Bounding H² instead of H: the transverse-field Ising model on a triangle

Each site has a spin ½ with Pauli matrices X, Y, Z, and a string is a product of these. Enclose the lowest eigenvalue E₀ of
  (a) H = Z₁Z₂ + Z₁Z₃ + Z₂Z₃ − X₁ − X₂ − X₃
  (b) H = 3Z₁Z₂ + 3Z₁Z₃ + 3Z₂Z₃ − 2X₁ − 2X₂ − 2X₃
  (c) H = −Z₁Z₂ − Z₁Z₃ − Z₂Z₃ − 5X₁ − 5X₂ − 5X₃

Bounds are rounded outwards (lower ones down, upper ones up). Percentages come from the rounded numbers as printed.

(a) A sum Σ aP of mutually anticommuting strings squares to Σ a², so it is at least −√(Σ a²). Splitting the terms into such groups,
  −X₁ + Z₁Z₂ ≥ −√(1 + 1) = −√2
  −X₂ + Z₂Z₃ ≥ −√(1 + 1) = −√2
  −X₃ + Z₁Z₃ ≥ −√(1 + 1) = −√2
and E₀ ≥ −3√2 ≥ −4.2427.

In H², only commuting pairs leave cross terms:
  2(Z₁Z₂)(Z₁Z₃) = 2Z₂Z₃
  2(Z₁Z₂)(Z₂Z₃) = 2Z₁Z₃
  2(Z₁Z₂)(−X₃) = −2Z₁Z₂X₃
  2(Z₁Z₃)(Z₂Z₃) = 2Z₁Z₂
  2(Z₁Z₃)(−X₂) = −2Z₁X₂Z₃
  2(Z₂Z₃)(−X₁) = −2X₁Z₂Z₃
  2(−X₁)(−X₂) = 2X₁X₂
  2(−X₁)(−X₃) = 2X₁X₃
  2(−X₂)(−X₃) = 2X₂X₃
So H² = 6 + 2Z₂Z₃ + 2Z₁Z₃ − 2Z₁Z₂X₃ + 2Z₁Z₂ − 2Z₁X₂Z₃ − 2X₁Z₂Z₃ + 2X₁X₂ + 2X₁X₃ + 2X₂X₃. Shifting H cancels Z₂Z₃, Z₁Z₃ and Z₁Z₂: (H − 1)² = 7 − 2Z₁Z₂X₃ − 2Z₁X₂Z₃ − 2X₁Z₂Z₃ + 2X₁X₂ + 2X₁X₃ + 2X₁ + 2X₂X₃ + 2X₂ + 2X₃.

Grouping again,
  2X₃ − 2X₁Z₂Z₃ ≤ √(4 + 4) = 2√2
  2X₁X₃ − 2Z₁Z₂X₃ ≤ √(4 + 4) = 2√2
  2X₂X₃ − 2Z₁X₂Z₃ ≤ √(4 + 4) = 2√2
  2X₁ + 2X₂ + 2X₁X₂ ≤ 6 (term by term)
Thus (H − 1)² ≤ 13 + 6√2 and E₀ ≥ −3.6353.

For an upper bound, take the state (unnormalized, with Z = 1 on ↑):
  |↑↑↑⟩ + 2|↑↑↓⟩ + 2|↑↓↑⟩ + 2|↑↓↓⟩ + 2|↓↑↑⟩ + 2|↓↑↓⟩ + 2|↓↓↑⟩ + |↓↓↓⟩ on sites 1, 2 and 3, with ⟨X₁⟩ = ⟨X₂⟩ = ⟨X₃⟩ = 12/13, ⟨Z₁Z₂⟩ = ⟨Z₁Z₃⟩ = ⟨Z₂Z₃⟩ = −3/13
This gives ⟨H⟩ = −3/13 − 3/13 − 3/13 − 12/13 − 12/13 − 12/13 = −45/13 ≤ −3.4615.

Hence −3.6353 ≤ E₀ ≤ −3.4615, a gap of 5.0% of the trial energy's depth below the spectrum's mean (at 0). Numerically (uncertified) E₀ ≈ −3.4641, so the lower bound has 99% of the slack.

(b) Grouping the terms,
  −2X₁ + 3Z₁Z₂ ≥ −√(4 + 9) = −√13
  −2X₂ + 3Z₂Z₃ ≥ −√(4 + 9) = −√13
  −2X₃ + 3Z₁Z₃ ≥ −√(4 + 9) = −√13
and E₀ ≥ −3√13 ≥ −10.8167.

The cross terms are
  2(3Z₁Z₂)(3Z₁Z₃) = 18Z₂Z₃
  2(3Z₁Z₂)(3Z₂Z₃) = 18Z₁Z₃
  2(3Z₁Z₂)(−2X₃) = −12Z₁Z₂X₃
  2(3Z₁Z₃)(3Z₂Z₃) = 18Z₁Z₂
  2(3Z₁Z₃)(−2X₂) = −12Z₁X₂Z₃
  2(3Z₂Z₃)(−2X₁) = −12X₁Z₂Z₃
  2(−2X₁)(−2X₂) = 8X₁X₂
  2(−2X₁)(−2X₃) = 8X₁X₃
  2(−2X₂)(−2X₃) = 8X₂X₃
So H² = 39 + 18Z₂Z₃ + 18Z₁Z₃ − 12Z₁Z₂X₃ + 18Z₁Z₂ − 12Z₁X₂Z₃ − 12X₁Z₂Z₃ + 8X₁X₂ + 8X₁X₃ + 8X₂X₃. Shifting H cancels Z₂Z₃, Z₁Z₃ and Z₁Z₂: (H − 3)² = 48 − 12Z₁Z₂X₃ − 12Z₁X₂Z₃ − 12X₁Z₂Z₃ + 8X₁X₂ + 8X₁X₃ + 12X₁ + 8X₂X₃ + 12X₂ + 12X₃.

Grouping again,
  12X₁ − 12Z₁Z₂X₃ ≤ √(144 + 144) = 12√2
  12X₂ − 12X₁Z₂Z₃ ≤ √(144 + 144) = 12√2
  12X₃ − 12Z₁X₂Z₃ ≤ √(144 + 144) = 12√2
  8X₁X₂ + 8X₁X₃ + 8X₂X₃ ≤ 24 (term by term)
Thus (H − 3)² ≤ 72 + 36√2 and E₀ ≥ −8.0866.

For an upper bound, take the state:
  |↑↑↑⟩ + 3|↑↑↓⟩ + 3|↑↓↑⟩ + 3|↑↓↓⟩ + 3|↓↑↑⟩ + 3|↓↑↓⟩ + 3|↓↓↑⟩ + |↓↓↓⟩ on sites 1, 2 and 3, with ⟨X₁⟩ = ⟨X₂⟩ = ⟨X₃⟩ = 6/7, ⟨Z₁Z₂⟩ = ⟨Z₁Z₃⟩ = ⟨Z₂Z₃⟩ = −2/7
This gives ⟨H⟩ = 3·(−2/7) + 3·(−2/7) + 3·(−2/7) − 2·(6/7) − 2·(6/7) − 2·(6/7) = −54/7 ≤ −7.7142.

Hence −8.0866 ≤ E₀ ≤ −7.7142, a gap of 4.8% of the trial energy's depth below the spectrum's mean (at 0). Numerically E₀ ≈ −7.7178, so the lower bound has over 99% of the slack.

(c) Grouping the terms,
  −5X₁ − Z₁Z₂ ≥ −√(25 + 1) = −√26
  −5X₂ − Z₂Z₃ ≥ −√(25 + 1) = −√26
  −5X₃ − Z₁Z₃ ≥ −√(25 + 1) = −√26
and E₀ ≥ −3√26 ≥ −15.2971.

The cross terms are
  2(−Z₁Z₂)(−Z₁Z₃) = 2Z₂Z₃
  2(−Z₁Z₂)(−Z₂Z₃) = 2Z₁Z₃
  2(−Z₁Z₂)(−5X₃) = 10Z₁Z₂X₃
  2(−Z₁Z₃)(−Z₂Z₃) = 2Z₁Z₂
  2(−Z₁Z₃)(−5X₂) = 10Z₁X₂Z₃
  2(−Z₂Z₃)(−5X₁) = 10X₁Z₂Z₃
  2(−5X₁)(−5X₂) = 50X₁X₂
  2(−5X₁)(−5X₃) = 50X₁X₃
  2(−5X₂)(−5X₃) = 50X₂X₃
So H² = 78 + 2Z₂Z₃ + 2Z₁Z₃ + 10Z₁Z₂X₃ + 2Z₁Z₂ + 10Z₁X₂Z₃ + 10X₁Z₂Z₃ + 50X₁X₂ + 50X₁X₃ + 50X₂X₃.

Grouping again,
  50X₁X₂ + 2Z₁Z₃ + 10X₁Z₂Z₃ ≤ √(2500 + 4 + 100) = 2√651
  2Z₁Z₂ + 50X₂X₃ + 10Z₁X₂Z₃ ≤ √(4 + 2500 + 100) = 2√651
  50X₁X₃ + 10Z₁Z₂X₃ + 2Z₂Z₃ ≤ √(2500 + 100 + 4) = 2√651
Thus H² ≤ 78 + 6√651 and E₀ ≥ −15.2016.

For an upper bound, take the state:
  5|↑↑↑⟩ + 4|↑↑↓⟩ + 4|↑↓↑⟩ + 4|↑↓↓⟩ + 4|↓↑↑⟩ + 4|↓↑↓⟩ + 4|↓↓↑⟩ + 5|↓↓↓⟩ on sites 1, 2 and 3, with ⟨X₁⟩ = ⟨X₂⟩ = ⟨X₃⟩ = 72/73, ⟨Z₁Z₂⟩ = ⟨Z₁Z₃⟩ = ⟨Z₂Z₃⟩ = 9/73
This gives ⟨H⟩ = −9/73 − 9/73 − 9/73 − 5·(72/73) − 5·(72/73) − 5·(72/73) = −1107/73 ≤ −15.1643.

Hence −15.2016 ≤ E₀ ≤ −15.1643, a gap of 0.25% of the trial energy's depth below the spectrum's mean (at 0). Numerically E₀ ≈ −15.1652, so the lower bound has 98% of the slack.